Weighted cluster bounds for the Hubbard model on the square lattice at n = 7/8

Spin-½ electrons move on an infinite two-dimensional lattice. The bond vectors, in the lattice basis, are (1,0), (0,1). Each site has four bonds.

  H = −Σ_bonds t T_ij + Σ_sites U d_i,

with T_ij = Σ_σ (c†_iσ c_jσ + h.c.), n_i = n_i↑ + n_i↓ and d_i = n_i↑ n_i↓. Here t = 1 and U = 4. There are n = 7/8 electrons per site, and e is the ground-state energy per site. How well do clusters of 2 to 8 sites, and stars, bound e from below?

Bounds are rounded outwards (lower ones down, upper ones up), and levels are rounded down unless marked “about”; a tiny safety margin can shift even round values. Unless stated otherwise, gaps and percentages come from the printed numbers.

Single bonds. Sharing each site's terms equally among its bonds writes H as a sum of two-site operators h.
  2 per cell: h = −T_12 + (d_1 + d_2). Its covalent and even ionic singlets form [[0, −2], [−2, 1]]. With N = 0 to 4 electrons the lowest levels are 0, −1, 0.5 − 0.5√17 ≥ −1.5616, 0 and 2.
A bond holds N = 7/4 on average, and the cheapest mixture has N = 1 and 2, with weights 1/4 and 3/4, so e ≥ 2 × [1/4 × (−1) + 3/4 × (−1.5616)] = −2.8424.

Stars. Give each site its own terms, with μ = 1.2, and half of each of its bonds. Its neighbours then enter through a single orbital 2, with hopping ½√(Σt²).
  Σt² = 4 × 1², so h = −T_12 + 4 d_1 − 1.2 n_1, with lowest levels 0, −0.6 − 0.2√34 ≥ −1.7662, −2.4916, 0.2 − 0.2√74 ≥ −1.5205 and 1.6 for N = 0 to 4.
So e ≥ −2.4916 + 1.2 × 0.875 = −1.4416.

Upper bounds come from trial states. Uncorrelated sites, filled at random so as to minimize just the on-site terms, have energy 0. A Hartree–Fock state in a doubled cell (local spins up to 0.30, a net spin of 0.06 per site, densities that differ by up to 0.16 on equivalent sites) gives e ≤ −0.8858. Separate strips holding 7/8 of the bonds, in matrix-product states of bond dimension 120, give e ≤ −0.8957. A gap is the distance from a lower bound to −0.8957, relative to the energy 0.8957 gained over the uncorrelated sites.

Anderson's clusters. Averaging a ground state over the lattice's symmetries keeps its energy and gives equivalent terms equal means. So if a cluster operator h has the same total coefficient, for each type of term, as one cell of H − μ Σ n_i, then e − 0.875μ = ⟨h⟩, which is at least the lowest level λ of h over all sectors of particle number and Sᶻ. Each bound has its own best μ, and a cluster's means refer to a mixture of the lowest states of h with the right density. The table gives the lower bound on e when each total is shared equally, and when the shares are optimized. Sites are named by position, so 10 is the site at (1,0).
row | sites | shape | bonds | largest sector | equal weights | optimized | gap | seconds
(a) | 00 01 10 | path | 2 | 9 | −2.2227 | −2.1831 | 144% | <0.1
(b) | 00 01 10 11 | 4-ring | 4 | 36 | −1.5141 | −1.5141 | 69% | <0.1
(c) | 00 01 02 11 | star | 3 | 36 | −1.8167 | −1.7160 | 92% | <0.1
(d) | 00 01 02 10 11 | 4-ring, one dangling site | 5 | 100 | −1.6183 | −1.4834 | 66% | 0.2
(e) | 01 10 11 12 21 | star | 4 | 100 | −1.6055 | −1.4400 | 61% | <0.1
(f) | 00 01 02 10 11 12 | two 4-rings | 7 | 400 | −1.4944 | −1.4212 | 59% | 0.2
(g) | 01 02 10 11 12 21 | 4-ring, two dangling sites | 6 | 400 | −1.5457 | −1.4100 | 57% | 0.3
(h) | 00 01 02 10 11 12 21 | two 4-rings, one dangling site | 8 | 1225 | −1.5422 | −1.3855 | 55% | 2
(i) | 00 01 02 10 11 12 20 21 | three 4-rings | 10 | 4900 | −1.4165 | −1.3134 | 47% | 10
(j) | 01 02 10 11 12 13 21 22 | two 4-rings, two dangling sites | 9 | 4900 | −1.5420 | −1.3553 | 51% | 6
With equal weights (d), (e), (g), (h) and (j) each lose to some smaller cluster. Optimized, (g) with 6 sites beats every equal-weight row. At equal size, optimized (e) beats (d) and (g) beats (f) despite having fewer bonds.

Number the sites as listed, from 1. Row (a) has bonds 12 13. Its optimized weights, at μ = 1.01, round to
  h = −2(T_12 + T_13)/2 + 2.77 d_1 + 1.23(d_2 + d_3)/2 − 0.68 n_1 − 0.33(n_2 + n_3)/2.
With 0, 1, 2, … electrons the lowest levels are about 0.00, −1.86, −3.066, −3.067, −2.74, −0.92, 1.98. The proved minimum gives e ≥ −3.0671 + 1.01 × 0.875 ≥ −2.1834. A separate certificate, not shown, has less rounded coefficients, and its own minimum over all particle numbers gives −2.1831.

Row (f) has bonds 12 14 23 25 36 45 56. Its optimized weights, at μ = 1.07, round to
  h = −1.08(T_12 + T_23 + T_45 + T_56)/4 − 0.42(T_14 + T_36)/2 − 0.5 T_25 + 1.74(d_1 + d_3 + d_4 + d_6)/4 + 2.26(d_2 + d_5)/2 − 0.38(n_1 + n_3 + n_4 + n_6)/4 − 0.69(n_2 + n_5)/2.
The levels are about 0.00, −1.04, −1.85, −2.13, −2.332, −2.357, −2.358, −2.07, −1.74, −1.29, −0.76, 0.41, 1.86. The proved minimum gives e ≥ −2.3578 + 1.07 × 0.875 ≥ −1.4216. A separate certificate with less rounded coefficients gives −1.4212.

Row (g) has bonds 12 14 25 34 45 46. Its optimized weights, at μ = 1.09, round to
  h = −0.33(T_12 + T_25)/2 − (T_14 + T_45)/2 − 0.67(T_34 + T_46)/2 + 0.91(d_1 + d_5)/2 + 0.33 d_2 + 0.36(d_3 + d_6)/2 + 2.4 d_4 − 0.23(n_1 + n_5)/2 − 0.06 n_2 − 0.09(n_3 + n_6)/2 − 0.71 n_4.
The levels are about 0.00, −1.32, −2.09, −2.25, −2.362, −2.365, −2.364, −2.26, −2.02, −1.75, −1.40, −0.27, 1.82. The proved minimum gives e ≥ −2.3651 + 1.09 × 0.875 ≥ −1.4114. A separate certificate with less rounded coefficients gives −1.4100.

Row (j) has bonds 12 14 25 34 45 47 56 58 78. In its certificate, at μ = 1.09, h is the sum over rows of the coefficient times the average of the operators.
operators | equal share | mean at equal shares (uncertified) | optimized coefficient, rounded
T_ij, total −2:
  T_12, T_78 | 2/9 | 1.29 | −0.2
  T_14, T_25, T_47, T_58 | 4/9 | 0.88 | −1
  T_34, T_56 | 2/9 | 1.26 | −0.31
  T_45 | 1/9 | 0.32 | −0.49
d_i, total 4:
  d_1, d_2, d_7, d_8 | 1/2 | 0.12 | 1.15
  d_3, d_6 | 1/4 | 0.07 | 0.15
  d_4, d_5 | 1/4 | 0.15 | 2.7
n_i, total −1.09:
  n_1, n_2, n_7, n_8 | 1/2 | 0.87 | −0.25
  n_3, n_6 | 1/4 | 0.85 | −0.05
  n_4, n_5 | 1/4 | 0.90 | −0.79
The levels are about 0.00, −1.05, −1.80, −1.97, −2.11, −2.23, −2.294, −2.309, −2.306, −2.24, −2.16, −1.93, −1.65, −1.32, −0.93, 0.26, 1.82. The proved minimum gives e ≥ −2.3090 + 1.09 × 0.875 ≥ −1.3553. Equal weights let ⟨T_12⟩ exceed ⟨T_45⟩ by 0.97, and the optimum brings both to about 0.90.

Reweighting (j) gains 0.1867, or 29% of its gap at equal weights. By the unrounded bounds of separate runs, reweighting only T_ij gives 58% of that gain, only d_i gives 7% and only n_i gives under 1%. Reweighting all but T_ij gives 12%, all but d_i gives 59% and all but n_i gives 83%.

The gap 0.4596 of (j) splits among the terms of H by the difference of their uncertified means:
term | coefficient per site | mean in the bound | in the best trial state | part of the gap
T_ij | −2 | 0.902 | 0.628 | 0.548
d_i | 4 | 0.112 | 0.090 | −0.088

Result: −1.3134 ≤ e ≤ −0.8957, a gap of 47%. The lower bound comes from row (i), by a separate certificate that is not shown. The best mean-field energy found, −0.8858, is too high by 0.0099 to 0.4276.